Classical Heisenberg spins on the maple-leaf lattice, with J₁, J₁′, J₁″, J₂′ and J₂″

The infinite maple-leaf lattice consists of the integer points (x, y) with x + 3y not divisible by 7, with metric R² = x² + xy + y². Each site has a classical unit vector S in three dimensions, and H = Σ J Sᵢ·Sⱼ, counting each pair once, with couplings labelled by symmetry class.

class | R² | example | pairs per site
1 | 1 | (1,0) to (2,0) | 1
1′ | 1 | (1,0) to (0,1) | 1
1″ | 1 | (0,1) to (1,1) | 1/2
2′ | 3 | (2,0) to (0,1) | 1
2″ | 3 | (1,0) to (0,2) | 1/2

Bound the ground-state energy per site, E₀, for (J₁, J₁′, J₁″, J₂′, J₂″) = (12, 10, −9, −8, −2), (6, 5, −3, 6, −7), (−6, 4, −5, 2, −3) and (−10, 8, −10, −9, 7).

Decimal bounds are rounded outwards (lower ones down, upper ones up). The field that saturates the spins is rounded up, and gaps come from the printed bounds.

The Luttinger–Tisza method relaxes |S| = 1 on every site to ⟨|S|²⟩ = 1 on average. The energy is then a quadratic form in Fourier modes, so E₀ ≥ min λ(k), where λ is the lowest eigenvalue of Λ = ½ Σ J e^(ik·r), summed over the separations r from one sublattice to another. Here k·r = ux + vy, and the sublattices are those of (0,1), (0,2), (2,0), (2,1), (1,0) and (1,1). The nonzero upper entries are
Λ₁₂ = Λ₅₆ = (1/2)J₁ e^(iv)
Λ₁₃ = Λ₄₆ = (1/2)J₁′ e^(−iu) + (1/2)J₂′ e^(i(2u−v))
Λ₁₄ = Λ₃₆ = (1/2)J₁ e^(i(−u+v))
Λ₁₅ = Λ₂₆ = (1/2)J₁′ e^(i(u−v)) + (1/2)J₂′ e^(i(−u+2v))
Λ₁₆ = (1/2)J₁″ e^(iu) + (1/2)J₂″ e^(i(−2u+v))
Λ₂₃ = Λ₄₅ = (1/2)J₁′ e^(iv) + (1/2)J₂′ e^(i(−u−v))
Λ₂₄ = Λ₃₅ = (1/2)J₁ e^(−iu)
Λ₂₅ = (1/2)J₁″ e^(i(−u+v)) + (1/2)J₂″ e^(i(u−2v))
Λ₃₄ = (1/2)J₁″ e^(iv) + (1/2)J₂″ e^(i(−u−v))

Symmetric points of the zone, with some exact eigenvalues, are:
k₁ = (0°, 0°): (2J₁ − 2J₁′ − J₁″ − 2J₂′ − J₂″)/2, (J₁′ + J₂′ − J₁ − J₁″ − J₂″)/2 (×2), (J₁″ + J₂″ − J₁ − J₁′ − J₂′)/2 (×2), (2J₁ + 2J₁′ + J₁″ + 2J₂′ + J₂″)/2
k₂ = (51.4°, −25.7°)
k₃ = (85.7°, 17.1°)

For (12, 10, −9, −8, −2), in terms of each class's mean C = ⟨Sᵢ·Sⱼ⟩, the energy per site is E = 12C₁ + 10C₁′ − (9/2)C₁″ − 8C₂′ − C₂″ ≥ −71/2. A squared sum of the spins a, b, c, … of a cluster is never negative, and averaging it over the cluster's symmetry images constrains these means. Brackets give the classes of its pairs. Elaborate squares can do better than simple ones, but are listed only where they match the best bound from λ.
On the equilateral triangle a (1,0), b (2,0), c (1,1) [all pairs in class 1], ⟨|a + b + c|²⟩ = 3 + 6C₁, so L₁ = 1 + 2C₁ ≥ 0.
On the triangle a (2,0), b (0,1), c (1,1) [ac in class 1; bc in 1″; ab in 2′], L₂ = ⟨|a − b + c|²⟩ = 3 + 2C₁ − 2C₁″ − 2C₂′ ≥ 0.
On (1,0), (2,0), (0,1) [ab in 1; ac in 1′; bc in 2′], ⟨|a − b + 2c|²⟩ = 6 − 2C₁ + 4C₁′ − 4C₂′, so L₃ = 3 − C₁ + 2C₁′ − 2C₂′ ≥ 0.
On (1,0), (0,1), (0,2) [bc in 1; ab in 1′; ac in 2″], ⟨|2a + b − c|²⟩ = 6 − 2C₁ + 4C₁′ − 4C₂″, so L₄ = 3 − C₁ + 2C₁′ − 2C₂″ ≥ 0. So E + 191/8 = (39/8)L₁ + (9/4)L₂ + (7/4)L₃ + (1/2)L₄ + (11/2)(1 + C₁′) ≥ 0.
In floating point, λ = −25/2, −20.0031, −23.1974 at the symmetric points. The least found is −23.1974, at k₃. A grid of N steps along each reciprocal period misses at most B(2π/N)²/8, where B sums bounds on Λ's second derivatives in those phases. With B = 664/49, the grids N = 8, 64, 8192 (refined only where needed, in interval arithmetic) have the least λ = −22.8974, −23.1926, −23.19738, and so prove E₀ ≥ −23.95, −23.209, −23.1974, in 0.5 s.
Coplanar spins at azimuth k·r + φ on the site at r (one φ for each sublattice), with k = (85.7°, 17.1°), φ = (0°, 102.9°, −107.4°, −51.4°, 98.3°, −158.8°), all at polar angle 90° (as whenever none is given), have C = (−1/2, −0.97384, 0.29015, 0.68370, 0.68370) and E ≤ −23.1973. So −23.1974 ≤ E₀ ≤ −23.1973. Relative to the size of the upper bound, the gaps were 53% (bonds), 2.9% (squares) and 0.00043% (Luttinger–Tisza, all from the grid and rounding). The lower bound used only ⟨|S|²⟩ = 1, so it holds for every mode. The uniform mode has eigenvalue 17/2, so at magnetization M, E ≥ −23.1974 + 31.6974M², and a field h ≥ 63.40, which adds −hM, saturates the spins.

For (6, 5, −3, 6, −7), E = 6C₁ + 5C₁′ − (3/2)C₁″ + 6C₂′ − (7/2)C₂″ ≥ −22.
On the sites of L₃, L₅ = ⟨|a + b + c|²⟩ = 3 + 2C₁ + 2C₁′ + 2C₂′ ≥ 0.
On the rhombus a (1,0), b (0,1), c (1,1), d (0,2) [ac, bd in 1; ab, cd in 1′; bc in 1″; ad in 2″], ⟨|b + d − a − c|²⟩ = 4 + 4C₁ − 4C₁′ − 2C₁″ − 2C₂″, so L₆ = 2 + 2C₁ − 2C₁′ − C₁″ − C₂″ ≥ 0.
On the rhombus a (1,0), b (2,0), c (0,1), d (1,1) [ab, ad, bd in 1; ac in 1′; cd in 1″; bc in 2′], L₇ = ⟨|a + b + 2c − d|²⟩ = 7 − 2C₁ + 4C₁′ − 4C₁″ + 4C₂′ ≥ 0. So E + 27/2 = (8/3)L₅ + (1/2)L₆ + (1/6)L₇ + (1/3)(1 − C₁″) + 3(1 − C₂″) ≥ 0.
Here λ = −27/2, −10.6946, −8.6789 at the symmetric points. The least found is −27/2, at k₁.
Coplanar spins with k = (0°, 0°), φ = (0°, 120°, −120°, −120°, 120°, 0°) have C = (−1/2, −1/2, 1, −1/2, 1) and E = −27/2. So E₀ = −27/2. The gaps were 63% (bonds) and 0 (squares).

For (−6, 4, −5, 2, −3), E = −6C₁ + 4C₁′ − (5/2)C₁″ + 2C₂′ − (3/2)C₂″ ≥ −16.
On the sites of L₂, ⟨|2a + b − c|²⟩ = 6 − 4C₁ − 2C₁″ + 4C₂′, so L₈ = 3 − 2C₁ − C₁″ + 2C₂′ ≥ 0.
On the sites of L₆, ⟨|a + b − c − d|²⟩ = 4 − 4C₁ + 4C₁′ − 2C₁″ − 2C₂″, so L₉ = 2 − 2C₁ + 2C₁′ − C₁″ − C₂″ ≥ 0. So E + 8 = (1/2)L₈ + 2L₉ + (1 − C₁) + (1 + C₂′) + (1/2)(1 + C₂″) ≥ 0.
Here λ = −8, −6.6815, −6.0277 at the symmetric points. The least found is −8, at k₁.
Collinear spins with k = (0°, 0°), φ = (0°, 0°, 180°, 0°, 180°, 180°) have C = (1, −1, −1, −1, −1) and E = −8. So E₀ = −8. The gaps were 100% (bonds) and 0 (squares).

For (−10, 8, −10, −9, 7), E = −10C₁ + 8C₁′ − 5C₁″ − 9C₂′ + (7/2)C₂″ ≥ −71/2.
On the sites of L₄, ⟨|a − b + 2c|²⟩ = 6 − 4C₁ − 2C₁′ + 4C₂″, so L₁₀ = 3 − 2C₁ − C₁′ + 2C₂″ ≥ 0.
On the sites of L₃, L₁₁ = ⟨|a − b + c|²⟩ = 3 − 2C₁ + 2C₁′ − 2C₂′ ≥ 0.
On the sites of L₇, ⟨|a − b + c − d|²⟩ = 4 − 2C₁ + 2C₁′ − 2C₁″ − 2C₂′, so L₁₂ = 2 − C₁ + C₁′ − C₁″ − C₂′ ≥ 0.
On the sites of L₇, L₁₃ = ⟨|a − b + 2c − d|²⟩ = 7 − 2C₁ + 4C₁′ − 4C₁″ − 4C₂′ ≥ 0. So E + 20 = L₁₀ + 2L₁₁ + 3L₁₂ + (1/2)L₁₃ + (3/2)(1 + C₂″) ≥ 0.
Here λ = −25/2, −17.8998, −17.1031 at the symmetric points. The least found is −17.9102, at k = (55.1°, −15.2°). With B = 788/49, the grids N = 8, 64, 8192 have the least λ = −17.8998, −17.9099, −17.91016, and so prove E₀ ≥ −19.2, −17.930, −17.9102, in 0.3 s.
Coplanar spins with k = (66.2°, −15.4°), φ = (0°, 81.4°, 175.4°, 81.2°, 175.1°, −103.5°) have C = (0.602085, −0.119860, 0.479268, 0.578659, −0.707459) and E ≤ −17.0601. Noncoplanar spins, optimized in the 24-site cell with periods (6,−2), (2,4) (directions not listed), have C = (0.4513, −0.4710, 0.3515, 0.4847, −0.9997) and E ≤ −17.8997. So −17.9102 ≤ E₀ ≤ −17.8997. The gaps were 98% (bonds), 12% (squares) and 0.059% (Luttinger–Tisza).